BH₃⁷⁺ as a long rectangle: a lower bound from the local energy, built term by term

An electron moves around these fixed nuclei, with positions (x, y, z) in bohr:
  1: charge 5 at (0.01, 0.005, 0)
  2: charge 1 at (0.01, −0.315, 0)
  3: charge 1 at (−0.63, 0.005, 0)
  4: charge 1 at (−0.63, −0.315, 0)
E is the ground-state energy. In atomic units, without the constant repulsion between the nuclei, H = −∇²/2 + V, where V is the sum over the nuclei of −(charge)/(distance from the nucleus). Write Δ for ∇².
A variational calculation with many Gaussians gives E ≈ −18.431 (computed). The task is to prove a lower bound without a basis set.

Terms that are alike share a coefficient, and are written as sums:
  Σ is over all the nuclei
  Σ_A is over nucleus 1
  Σ_B is over nucleus 2
  Σ_C is over nucleus 3
  Σ_D is over nucleus 4
  Σ_K is over the pair (1, 2), 0.32 apart
  Σ_L is over the pair (3, 4), 0.32 apart
  Σ_M is over the pair (1, 3), 0.64 apart
  Σ_N is over the pair (2, 4), 0.64 apart
  Σ_O is over the pair (1, 4), 0.72 apart
  Σ_P is over the pair (2, 3), 0.72 apart
Inside a sum, a is the electron's distance from the first nucleus and b from the second. So |∇a| = 1 and Δa = 2/a, and c = ∇a·∇b is the cosine of the angle between the directions to the two nuclei. Also r² = x² + y² + z².

The local energy of φ = exp(−S) is
  W = Hφ/φ = V + ΔS/2 − |∇S|²/2.
For any state ψ, integration by parts gives ⟨ψ|H − W|ψ⟩ = ∫|∇ψ − ψ∇φ/φ|²/2 ≥ 0, so E ≥ inf W (Barta's inequality). Here S must be finite inside the region. It may have cusps, but no kink across a surface, which would add a delta function to W. W is concave in the coefficients of S, so optimizing them is a convex problem with one constraint for each configuration, and only a few constraints are active. Adding a multiple of f to S changes W at the rate Δf/2 − ∇S·∇f. It can raise the best bound by at most its coefficient times the sum of these rates, weighted by the active constraints' Lagrange multipliers. Limits are for ε → 0⁺. Where W diverges, the constraint is that its leading coefficient is not negative, and the rates are those of that coefficient. The rates use the printed coefficients. Multipliers and optimized values are only computed. The multipliers add up to 1, apart from those where W diverges, and negligible ones are left out. “Proved” means that W ≥ the bound was verified for all configurations by interval arithmetic on boxes, with 1/r as a coordinate far away, and with each pole bounded through its coefficient. Proved bounds are rounded down, and the gaps and their percentages come from the bounds and E as printed.

Start with S = α Σ_A(a) + β Σ_B(a) + γ Σ_C(a) + δ Σ_D(a), a product of orbitals on all the nuclei. W's poles at the nuclei must not be negative, so α ≥ 5, β ≥ 1, γ ≥ 1 and δ ≥ 1. But far away all the ∇a are parallel, so |∇S|² tends to at least 64, and the best bound is only −32. S needs each cusp only near its own nucleus.

Each new term comes from a scan of simple ones, with additive constants sized from the variational calculation. Every candidate in turn is added, with all the coefficients roughly optimized, and one is picked by how close its bound comes to the computed E, with a penalty for a long formula. The other candidates shown are sampled afterwards, favouring those that gain, but leaving out any that beat it or nearly tie. Pairs of the candidates shown are tried too, though some may be skipped. A pair is kept only if it looks clearly better than those tried that include the term picked and have no tiny coefficient. The search also tries dropping a term that it added earlier, or changing any additive constant in it. These tries are reported only when they are adopted.

Round 1. About 460 candidates are tried for a term ηf, including these:
  f = ln(5 Σ_A(exp(−4a)) + Σ_B(exp(−4a)) + Σ_C(exp(−4a)) + Σ_D(exp(−4a))).
  f = Σ_O(ln(0.2 + ab)), Δf = Σ_O(2a/(b(0.2 + ab)) + 2b/(a(0.2 + ab)) + 2c/(0.2 + ab) − a²/(0.2 + ab)² − b²/(0.2 + ab)² − 2abc/(0.2 + ab)²).
  f = ln(0.03 Σ_A(exp(−4a)) + Σ_B(exp(−4a)) + Σ_C(exp(−4a)) + Σ_D(exp(−4a))).
  f = Σ_O(ln(0.05 + ab)), Δf = Σ_O(2a/(b(0.05 + ab)) + 2b/(a(0.05 + ab)) + 2c/(0.05 + ab) − a²/(0.05 + ab)² − b²/(0.05 + ab)² − 2abc/(0.05 + ab)²).
With all the coefficients optimized again:
  f | best η | bound
  ln(5 Σ_A(exp(−4a)) + Σ_B(exp(−4a)) + Σ_C(exp(−4a)) + Σ_D(exp(−4a))) | −0.55 | −18.9
  Σ_O(ln(0.2 + ab)) | 0.77 | −21.1
  ln(0.03 Σ_A(exp(−4a)) + Σ_B(exp(−4a)) + Σ_C(exp(−4a)) + Σ_D(exp(−4a))) | −0.47 | −21.3
  Σ_O(ln(0.05 + ab)) | 0.44 | −24.2
Keep ln(5 Σ_A(exp(−4a)) + Σ_B(exp(−4a)) + Σ_C(exp(−4a)) + Σ_D(exp(−4a))), so that S = α Σ_A(a) + β Σ_B(a) + γ Σ_C(a) + δ Σ_D(a) + η ln(5 Σ_A(exp(−4a)) + Σ_B(exp(−4a)) + Σ_C(exp(−4a)) + Σ_D(exp(−4a))).
With η = −0.56, δ = 0.18, γ = 0, β = 0.18 and α = 3.04, E ≥ −18.88 is proved, which leaves a gap of 0.45 to the computed E.
At the optimum, the active constraints are:
  (1) (−0.104, −0.231, 0.154), 0.21 from nucleus 2: multiplier 0.46
  (2) (0.097, 0.106, 0), 0.13 from nucleus 1: multiplier 0.41
  (3) (−0.21, 0.15, 0), 0.26 from nucleus 1: multiplier 0.13

Round 2. About 450 candidates are tried for a term ζf, including these:
  f = x²/√(0.2 + r²), Δf = −7x²/((0.2 + r²)√(0.2 + r²)) + 3r²x²/((0.2 + r²)²√(0.2 + r²)) + 2/√(0.2 + r²).
  f = ln(Σ_A(exp(−10a)) + 0.03 Σ_B(exp(−10a)) + Σ_C(exp(−10a)) + Σ_D(exp(−10a))).
  f = Σ_K(ab/(1 + a + b)), Δf = Σ_K(2a/(b(1 + a + b)) + 2b/(a(1 + a + b)) + 2c/(1 + a + b) − 2a(2 + c)/(1 + a + b)² − 2b(2 + c)/(1 + a + b)² + 4ab(1 + c)/(1 + a + b)³).
  f = ln(Σ(exp(−5a))), for which, with m for the sum, ∇m = Σ((−5 exp(−5a))∇a), Δm = Σ((25 − 10/a) exp(−5a)) and Δf = Δm/m − |∇m|²/m².
  f = Σ_P(ln(a² + b²)), Δf = Σ_P(12/(a² + b²) − 4a²/(a² + b²)² − 4b²/(a² + b²)² − 8abc/(a² + b²)²).
  f = Σ_K(a/(1 + b)), Δf = Σ_K(2/(a(1 + b)) − 2a/(b(1 + b)²) − 2c/(1 + b)² + 2a/(1 + b)³).
  f = Σ_N((a − b)³), Δf = Σ_N(−6a²/b + 30a + 6b²/a − 30b − 12ac + 12bc).
With all the coefficients optimized again:
  f | rates at (1), (2), (3) | weighted sum | best ζ | bound
  x²/√(0.2 + r²) | 1.1, 0.41, −1.8 | 0.44 | no gain (meaning under about 1% of what is left to gain)
  ln(Σ_A(exp(−10a)) + 0.03 Σ_B(exp(−10a)) + Σ_C(exp(−10a)) + Σ_D(exp(−10a))) | 23, −19, 24 | 5.9 | 0.017 | −18.79
  Σ_K(ab/(1 + a + b)) | 0.31, 0.51, −0.46 | 0.29 | 0.54 | −18.74
  ln(Σ(exp(−5a))) | 0.0022, −3.4, 6.8 | −0.51 | −0.024 | −18.85
  Σ_P(ln(a² + b²)) | 7.9, −9.5, 4.0 | 0.26 | no gain
  Σ_K(a/(1 + b)) | −1.8, 1.1, −0.79 | −0.48 | −0.41 | −18.71
  Σ_N((a − b)³) | −2.6, −0.074, −0.58 | −1.3 | −0.023 | −18.84
Keep Σ_K(a/(1 + b)), so that S = α Σ_A(a) + β Σ_B(a) + γ Σ_C(a) + δ Σ_D(a) + η ln(5 Σ_A(exp(−4a)) + Σ_B(exp(−4a)) + Σ_C(exp(−4a)) + Σ_D(exp(−4a))) + ζ Σ_K(a/(1 + b)).
With ζ = −0.4, η = −0.5, δ = 0.13, γ = 0.04, β = 0.18 and α = 3.504, E ≥ −18.73 is proved, which leaves a gap of 0.30.
At the optimum, the active constraints are:
  (1) (−0.18, −0.17, 0.2), 0.31 from nucleus 2: multiplier 0.31
  (2) (0.12, 0.02, 0), 0.11 from nucleus 1: multiplier 0.27
  (3) (−0.24, 0.19, 0), 0.31 from nucleus 1: multiplier 0.21
  (4) (0.13, −0.1, 0), 0.16 from nucleus 1: multiplier 0.15
  (5) (−0.84, −0.13, 0), 0.25 from nucleus 3: multiplier 0.06

Round 3. About 450 candidates are tried for a term κf, including these:
  f = Σ_L(ln(a + b)), Δf = Σ_L(2/(a(a + b)) + 2/(b(a + b)) − 2(1 + c)/(a + b)²).
  f = Σ_O(a/(1 + b)), Δf = Σ_O(2/(a(1 + b)) − 2a/(b(1 + b)²) − 2c/(1 + b)² + 2a/(1 + b)³).
  f = x/(0.05 + r²), Δf = 8r²x/(0.05 + r²)³ − 10x/(0.05 + r²)².
  f = x/(0.05 + r²)², Δf = 24r²x/(0.05 + r²)⁴ − 20x/(0.05 + r²)³.
  f = ln(Σ(1/(0.1 + a)⁴)), for which, with m for the sum, ∇m = Σ((−4/(0.1 + a)⁵)∇a), Δm = Σ(20/(0.1 + a)⁶ − 8/(a(0.1 + a)⁵)) and Δf = Δm/m − |∇m|²/m².
With all the coefficients optimized again:
  f | rates at (1), (2), (3), (4), (5) | weighted sum | best κ | bound
  Σ_L(ln(a + b)) | 3.9, −5.9, 3.3, −4.1, −6.2 | −0.68 | −0.019 | −18.705
  Σ_O(a/(1 + b)) | −1.4, 1.9, −1.2, 0.70, −3.1 | −0.25 | −0.32 | −18.662
  x/(0.05 + r²) | 12, −160, 18, −97, −4.1 | −50 | −0.0026 | −18.619
  x/(0.05 + r²)² | −99, −3300, −150, −1400, −26 | −1200 | −0.000097 | −18.633
  ln(Σ(1/(0.1 + a)⁴)) | 31, −15, 35, 39, 42 | 21 | 0.0018 | −18.681
Keep x/(0.05 + r²), so that S = α Σ_A(a) + β Σ_B(a) + γ Σ_C(a) + δ Σ_D(a) + η ln(5 Σ_A(exp(−4a)) + Σ_B(exp(−4a)) + Σ_C(exp(−4a)) + Σ_D(exp(−4a))) + ζ Σ_K(a/(1 + b)) + κx/(0.05 + r²).
With κ = −0.003, ζ = −0.45, η = −0.52, δ = 0.12, γ = 0.09, β = 0.184 and α = 3.434, E ≥ −18.625 is proved, which leaves a gap of 0.19.
At the optimum, the active constraints are:
  (1) (−0.037, −0.123, 0.163), 0.21 from nucleus 1: multiplier 0.44
  (2) (−0.005, 0.141, 0), 0.14 from nucleus 1: multiplier 0.28
  (3) (−0.95, −0.17, 0), 0.35 from nucleus 4: multiplier 0.14
  (4) (0.16, −0.12, 0), 0.20 from nucleus 1: multiplier 0.07
  (5) (−0.15, −0.11, 0.26), 0.33 from nucleus 1: multiplier 0.05
  (6) (0.05, 0.06, 0), 0.068 from nucleus 1: multiplier 0.02

Round 4. About 440 candidates are tried for a term νf, including these:
  f = ln(2 Σ_A(exp(−6a)) + Σ_B(exp(−6a)) + Σ_C(exp(−6a)) + Σ_D(exp(−6a))).
  f = Σ_N((a − b)³).
  f = ln(Σ_A(exp(−6a)) + 0.5 Σ_B(exp(−6a)) + Σ_C(exp(−6a)) + Σ_D(exp(−6a))).
  f = ln(Σ_A(exp(−10a)) + 0.5 Σ_B(exp(−10a)) + Σ_C(exp(−10a)) + Σ_D(exp(−10a))).
With all the coefficients optimized again:
  f | rates at (1), (2), (3), (4), (5), (6) | weighted sum | best ν | bound
  ln(2 Σ_A(exp(−6a)) + Σ_B(exp(−6a)) + Σ_C(exp(−6a)) + Σ_D(exp(−6a))) | 3.0, −8.0, 17, 1.3, 13, −49 | 1.2 | 0.068 | −18.579
  Σ_N((a − b)³) | −1.4, −1.3, −2.6, 4.9, −1.5, −0.29 | −1.1 | −0.0069 | −18.616
  ln(Σ_A(exp(−6a)) + 0.5 Σ_B(exp(−6a)) + Σ_C(exp(−6a)) + Σ_D(exp(−6a))) | 3.7, −7.0, 17, 1.7, 13, −47 | 1.9 | 0.034 | −18.580
  ln(Σ_A(exp(−10a)) + 0.5 Σ_B(exp(−10a)) + Σ_C(exp(−10a)) + Σ_D(exp(−10a))) | 12, −17, 32, 9.2, 29, −89 | 5.3 | 0.014 | −18.574
Keep ln(Σ_A(exp(−10a)) + 0.5 Σ_B(exp(−10a)) + Σ_C(exp(−10a)) + Σ_D(exp(−10a))), so that S = α Σ_A(a) + β Σ_B(a) + γ Σ_C(a) + δ Σ_D(a) + η ln(5 Σ_A(exp(−4a)) + Σ_B(exp(−4a)) + Σ_C(exp(−4a)) + Σ_D(exp(−4a))) + ζ Σ_K(a/(1 + b)) + κx/(0.05 + r²) + ν ln(Σ_A(exp(−10a)) + 0.5 Σ_B(exp(−10a)) + Σ_C(exp(−10a)) + Σ_D(exp(−10a))).
With ν = 0.014, κ = −0.0023, ζ = −0.51, η = −0.57, δ = 0.13, γ = 0.066, β = 0.156 and α = 3.437, E ≥ −18.579 is proved, which leaves a gap of 0.15.
At the optimum, the active constraints are:
  (1) (−0.003, −0.054, 0.161), 0.17 from nucleus 1: multiplier 0.43
  (2) (−0.05, 0.17, 0), 0.18 from nucleus 1: multiplier 0.23
  (3) (−0.07, −0.26, 0.15), 0.18 from nucleus 2: multiplier 0.16
  (4) (−1.03, −0.26, 0), 0.40 from nucleus 4: multiplier 0.13
  (5) (0.07, 0.03, 0), 0.065 from nucleus 1: multiplier 0.05

Round 5. About 430 candidates are tried for a term τf, including these:
  f = Σ_M((a − b)²/(a + b)²), Δf = Σ_M(4(a − b)/(a(a + b)²) − 4(a − b)/(b(a + b)²) + 4(1 − c)/(a + b)² − 4(a − b)²/(a(a + b)³) − 4(a − b)²/(b(a + b)³) + 12(1 + c)(a − b)²/(a + b)⁴).
  f = Σ_L(ln(a + b)).
  f = Σ_B(√(0.02 + a²)), Δf = Σ_B(3/√(0.02 + a²) − a²/((0.02 + a²)√(0.02 + a²))).
  f = Σ_K((a − b)²/(a + b)²), Δf = Σ_K(4(a − b)/(a(a + b)²) − 4(a − b)/(b(a + b)²) + 4(1 − c)/(a + b)² − 4(a − b)²/(a(a + b)³) − 4(a − b)²/(b(a + b)³) + 12(1 + c)(a − b)²/(a + b)⁴).
  f = ln(Σ_A(exp(−4a)) + Σ_B(exp(−4a)) + Σ_C(exp(−4a)) + 5 Σ_D(exp(−4a))).
  f = Σ_D(√(0.2 + a²)), Δf = Σ_D(3/√(0.2 + a²) − a²/((0.2 + a²)√(0.2 + a²))).
With all the coefficients optimized again:
  f | rates at (1), (2), (3), (4), (5) | weighted sum | best τ | bound
  Σ_M((a − b)²/(a + b)²) | 4.3, 6.7, 4.2, 1.5, −27 | 2.9 | 0.0045 | −18.564
  Σ_L(ln(a + b)) | −0.10, −0.39, 1.0, −9.1, −6.0 | −1.5 | −0.040 | −18.533
  Σ_B(√(0.02 + a²)) | 1.9, −3.1, 3.8, −4.5, −0.045 | 0.12 | 0.056 | −18.569
  Σ_K((a − b)²/(a + b)²) | 9.7, 2.9, 1.8, 0.020, −25 | 3.9 | 0.0015 | −18.570
  ln(Σ_A(exp(−4a)) + Σ_B(exp(−4a)) + Σ_C(exp(−4a)) + 5 Σ_D(exp(−4a))) | 0.13, 4.1, −2.3, 12, −19 | 1.2 | 0.019 | −18.552
  Σ_D(√(0.2 + a²)) | 0.94, −0.56, 2.2, −1.5, −3.4 | 0.26 | 0.20 | −18.540
Keep Σ_L(ln(a + b)), so that S = α Σ_A(a) + β Σ_B(a) + γ Σ_C(a) + δ Σ_D(a) + η ln(5 Σ_A(exp(−4a)) + Σ_B(exp(−4a)) + Σ_C(exp(−4a)) + Σ_D(exp(−4a))) + ζ Σ_K(a/(1 + b)) + κx/(0.05 + r²) + ν ln(Σ_A(exp(−10a)) + 0.5 Σ_B(exp(−10a)) + Σ_C(exp(−10a)) + Σ_D(exp(−10a))) + τ Σ_L(ln(a + b)).
With τ = −0.04, ν = 0.011, κ = −0.0024, ζ = −0.53, η = −0.54, δ = 0.16, γ = 0.0915, β = 0.163 and α = 3.53, E ≥ −18.538 is proved, which leaves a gap of 0.11.

So far, S = 3.53 Σ_A(a) + 0.163 Σ_B(a) + 0.0915 Σ_C(a) + 0.16 Σ_D(a) − 0.54 ln(5 Σ_A(exp(−4a)) + Σ_B(exp(−4a)) + Σ_C(exp(−4a)) + Σ_D(exp(−4a))) − 0.53 Σ_K(a/(1 + b)) − 0.0024x/(0.05 + r²) + 0.011 ln(Σ_A(exp(−10a)) + 0.5 Σ_B(exp(−10a)) + Σ_C(exp(−10a)) + Σ_D(exp(−10a))) − 0.04 Σ_L(ln(a + b))
gives E ≥ −18.538. The gap is 0.58% of the binding energy, −E.

The search went further. Those steps are left out, as each gained little or was not proved, but they did lead to a better bound. The best one proved is E ≥ −18.522, which leaves a gap of 0.091, and comes from
  S = 3.532 Σ_A(a) + 0.161 Σ_B(a) + 0.098 Σ_C(a) + 0.154 Σ_D(a) − 0.55 ln(5 Σ_A(exp(−4a)) + Σ_B(exp(−4a)) + Σ_C(exp(−4a)) + Σ_D(exp(−4a))) − 0.508 Σ_K(a/(1 + b)) − 0.003x/(0.05 + r²) + 0.009 ln(Σ_A(exp(−10a)) + 0.5 Σ_B(exp(−10a)) + Σ_C(exp(−10a)) + Σ_D(exp(−10a))) − 0.034 Σ_L(ln(a + b)) + 0.014 ln(Σ_A(exp(−6a)) + 0.2 Σ_B(exp(−6a)) + Σ_C(exp(−6a)) + Σ_D(exp(−6a))).